Casimir bounds for a Heisenberg magnet in a field on a graph of six sites and seven bonds

Site i has spin sᵢ and spin vector Sᵢ (ħ = 1). Enclose the lowest eigenvalue E₀ of
  (a) H = S₁·S₂ + 2S₁·S₃ + 2S₂·S₃ + 2S₃·S₄ + 2S₃·S₅ + 2S₄·S₆ + 2S₅·S₆ − 9Σᵢ Sᵢᶻ, with all spins 1
  (b) H = S₁·S₂ + 2S₁·S₃ + 2S₂·S₃ + S₃·S₄ + S₃·S₅ + S₄·S₆ + S₅·S₆ − 4Σᵢ Sᵢᶻ, with all spins 1

(a) Giving each term its own lowest eigenvalue, E₀ ≥ −80. Larger blocks can do better, and the addition of angular momenta solves some of them.

Two groups of sites whose spins add up to p and q have, at total spin S, a scalar product of at least [S(S+1) − p(p+1) − q(q+1)]/2. When a block's field μ equals one of its allowed values of S, S(S+1)/2 − μS is least there. Allowing single bonds to take shares of the field, write H as the sum of the left sides in
  (5/2)(−S₁·S₂) ≥ −5/2
  (1/2)(−S₅·S₆) ≥ −1/2
  2(−S₄ᶻ) ≥ −2
  2(−S₅ᶻ) ≥ −2
  (7/2)[S₁·S₂ − 2(S₁ + S₂)ᶻ] ≥ (7/2)[(6 − 2·2)/2 − 4] = −21/2
  2[S₁·S₃ − (S₁ + S₃)ᶻ] ≥ 2[(2 − 2·2)/2 − 1] = −4
  2[S₂·S₃ − (S₂ + S₃)ᶻ] ≥ −4
  S₃·S₄ − (S₃ + S₄)ᶻ ≥ (2 − 2·2)/2 − 1 = −2
  S₃·S₄ − 2(S₃ + S₄)ᶻ ≥ (6 − 2·2)/2 − 4 = −3
  2[S₃·S₅ − (S₃ + S₅)ᶻ] ≥ −4
  2[S₄·S₆ − 2(S₄ + S₆)ᶻ] ≥ 2[(6 − 2·2)/2 − 4] = −6
  (5/2)[S₅·S₆ − 2(S₅ + S₆)ᶻ] ≥ (5/2)[(6 − 2·2)/2 − 4] = −15/2
The shared terms add up: −5/2 + 7/2 = 1 for S₁·S₂; −1/2 + 5/2 = 2 for S₅·S₆; −2 − 1 − 1·2 − 2·2 = −9 for S₄ᶻ; −2 − 2 − (5/2)·2 = −9 for S₅ᶻ; −(7/2)·2 − 2 = −9 for S₁ᶻ, S₂ᶻ; −2 − 2 − 1 − 1·2 − 2 = −9 for S₃ᶻ; 1 + 1 = 2 for S₃·S₄; −2·2 − (5/2)·2 = −9 for S₆ᶻ. So E₀ ≥ −48.

Allowing stars (a site with some of its neighbours), write H as the sum of the left sides in
  (1/4)(−S₁·S₂) ≥ −1/4
  −S₆ᶻ ≥ −1
  (5/4)[S₁·S₂ − 2(S₁ + S₂)ᶻ] ≥ (5/4)[(6 − 2·2)/2 − 4] = −15/4
  2[S₄·S₆ − 2(S₄ + S₆)ᶻ] ≥ −6
  2[S₅·S₆ − 2(S₅ + S₆)ᶻ] ≥ −6
  (1/2)[S₃·(S₁ + S₂) − 3(S₁ + S₂ + S₃)ᶻ] ≥ (1/2)[(12 − 2 − 6)/2 − 9] = −7/2
  (5/4)[S₃·(S₄ + S₅) − 2(S₃ + S₄ + S₅)ᶻ] ≥ (5/4)[(6 − 2 − 6)/2 − 4] = −25/4
  (1/2)[S₃·(S₁ + S₂ + S₄) − 3(S₁ + S₂ + S₃ + S₄)ᶻ] ≥ (1/2)[(12 − 2 − 12)/2 − 9] = −5
  (1/4)[S₃·(S₁ + S₂ + S₄) − 4(S₁ + S₂ + S₃ + S₄)ᶻ] ≥ (1/4)[(20 − 2 − 12)/2 − 16] = −13/4
  (1/2)[S₃·(S₁ + S₂ + S₅) − 3(S₁ + S₂ + S₃ + S₅)ᶻ] ≥ −5
  (1/4)[S₃·(S₁ + S₂ + S₅) − 4(S₁ + S₂ + S₃ + S₅)ᶻ] ≥ −13/4
Here −1/4 + 5/4 = 1 for S₁·S₂; −1 − 2·2 − 2·2 = −9 for S₆ᶻ; −(5/4)·2 − (1/2)·3 − (1/2)·3 − (1/4)·4 − (1/2)·3 − (1/4)·4 = −9 for S₁ᶻ, S₂ᶻ; −2·2 − (5/4)·2 − (1/2)·3 − (1/4)·4 = −9 for S₄ᶻ, S₅ᶻ; 1/2 + 1/2 + 1/4 + 1/2 + 1/4 = 2 for S₁·S₃, S₂·S₃; −(1/2)·3 − (5/4)·2 − (1/2)·3 − (1/4)·4 − (1/2)·3 − (1/4)·4 = −9 for S₃ᶻ; 5/4 + 1/2 + 1/4 = 2 for S₃·S₄, S₃·S₅. So E₀ ≥ −173/4 = −43.25. Allowing fully connected groups gains nothing. Allowing bipartite blocks (two groups with every bond between them) gains nothing.

For an upper bound, take the state with
  S₃ and S₁ + S₂ + S₄ + S₅ (spin 4) coupled to spin 4 up, with scalar product −1 and ⟨S₁ᶻ⟩ = ⟨S₂ᶻ⟩ = ⟨S₄ᶻ⟩ = ⟨S₅ᶻ⟩ = 19/20, ⟨S₃ᶻ⟩ = 1/5
  S₆ᶻ = 1
In a group of sites at its largest spin p, Sᵢ acts as sᵢ/p times the group's spin, and an inner bond gives sᵢsⱼ. The moments follow from a rule: if spins p and q are coupled to total spin S with Sᶻ = S, the first has the mean z component [S(S+1) + p(p+1) − q(q+1)]/(2S + 2). A bond between separate factors of the state gives ⟨Sᵢᶻ⟩⟨Sⱼᶻ⟩. This gives ⟨H⟩ = 1 + 2·(−1/4) + 2·(−1/4) + 2·(−1/4) + 2·(−1/4) + 2·(19/20) + 2·(19/20) − 9·5 = −211/5 = −42.2.

Hence −43.25 ≤ E₀ ≤ −42.2, a gap of 2.5% of the trial energy's depth below the spectrum's mean (at 0). Numerically (uncertified) E₀ ≈ −42.4721, so the lower bound has 74% of the slack.

(b) Term by term, E₀ ≥ −42.

If the spins of two groups of sites add up to p ≥ q, the scalar product of their spin vectors is at least −q(p + 1). Allowing single bonds to take shares of the field, write H as the sum of the left sides in
  (1/2)(−S₁·S₂) ≥ −1/2
  −S₄ᶻ ≥ −1
  −S₅ᶻ ≥ −1
  (3/2)[S₁·S₂ − 2(S₁ + S₂)ᶻ] ≥ (3/2)[(6 − 2·2)/2 − 4] = −9/2
  S₁·S₃ ≥ −1·2 = −2
  S₁·S₃ − (S₁ + S₃)ᶻ ≥ −2
  S₂·S₃ ≥ −2
  S₂·S₃ − (S₂ + S₃)ᶻ ≥ −2
  S₃·S₄ − (S₃ + S₄)ᶻ ≥ −2
  S₃·S₅ − (S₃ + S₅)ᶻ ≥ −2
  S₄·S₆ − 2(S₄ + S₆)ᶻ ≥ −3
  S₅·S₆ − 2(S₅ + S₆)ᶻ ≥ −3
Here −1/2 + 3/2 = 1 for S₁·S₂; −1 − 1 − 1·2 = −4 for S₄ᶻ, S₅ᶻ; −(3/2)·2 − 1 = −4 for S₁ᶻ, S₂ᶻ; 1 + 1 = 2 for S₁·S₃, S₂·S₃; −1 − 1 − 1 − 1 = −4 for S₃ᶻ; −1·2 − 1·2 = −4 for S₆ᶻ. So E₀ ≥ −25.

Allowing stars, write H as the sum of the left sides in
  S₁·S₂ − 2(S₁ + S₂)ᶻ ≥ −3
  S₄·S₆ − 2(S₄ + S₆)ᶻ ≥ −3
  S₅·S₆ − 2(S₅ + S₆)ᶻ ≥ −3
  S₃·(S₁ + S₂) ≥ −1·3 = −3
  S₃·(S₁ + S₄) − 2(S₁ + S₃ + S₄)ᶻ ≥ (6 − 2 − 6)/2 − 4 = −5
  S₃·(S₂ + S₅) − 2(S₂ + S₃ + S₅)ᶻ ≥ −5
Here −1·2 − 1·2 = −4 for S₁ᶻ, S₂ᶻ, S₄ᶻ, S₆ᶻ, S₅ᶻ, S₃ᶻ; 1 + 1 = 2 for S₁·S₃, S₂·S₃. So E₀ ≥ −22.

Over all pairs of a group with total spin S, Σ Sᵢ·Sⱼ = [S(S+1) − Σ sᵢ(sᵢ+1)]/2. Allowing fully connected groups, write H as the sum of the left sides in
  S₄·S₆ − 2(S₄ + S₆)ᶻ ≥ −3
  S₅·S₆ − 2(S₅ + S₆)ᶻ ≥ −3
  (1/2)S₃·(S₁ + S₂ + S₄ + S₅) ≥ −(1/2)·1·5 = −5/2
  (1/2)[S₃·(S₁ + S₂ + S₄ + S₅) − 4(S₁ + S₂ + S₃ + S₄ + S₅)ᶻ] ≥ (1/2)[(20 − 2 − 20)/2 − 16] = −17/2
  S₁·S₂ + S₁·S₃ + S₂·S₃ − 2(S₁ + S₂ + S₃)ᶻ ≥ (6 − 3·2)/2 − 4 = −4
Here −1·2 − (1/2)·4 = −4 for S₄ᶻ, S₅ᶻ; −1·2 − 1·2 = −4 for S₆ᶻ; 1/2 + 1/2 + 1 = 2 for S₁·S₃, S₂·S₃; 1/2 + 1/2 = 1 for S₃·S₄, S₃·S₅; −(1/2)·4 − 1·2 = −4 for S₃ᶻ, S₁ᶻ, S₂ᶻ. So E₀ ≥ −21. Allowing bipartite blocks gains nothing.

For an upper bound, take the state with
  S₁ + S₂ + S₄ + S₅ (spin 4) and S₃ coupled to spin 3 up, with scalar product −5 and ⟨S₁ᶻ⟩ = ⟨S₂ᶻ⟩ = ⟨S₄ᶻ⟩ = ⟨S₅ᶻ⟩ = 15/16, ⟨S₃ᶻ⟩ = −3/4
  S₆ᶻ = 1
This gives ⟨H⟩ = 1 + 2·(−5/4) + 2·(−5/4) − 5/4 − 5/4 + 15/16 + 15/16 − 4·4 = −165/8 = −20.625.

Hence −21 ≤ E₀ ≤ −20.625, a gap of 1.8% of the trial energy's depth below the spectrum's mean (at 0). Numerically E₀ ≈ −20.7740, so the lower bound has 60% of the slack.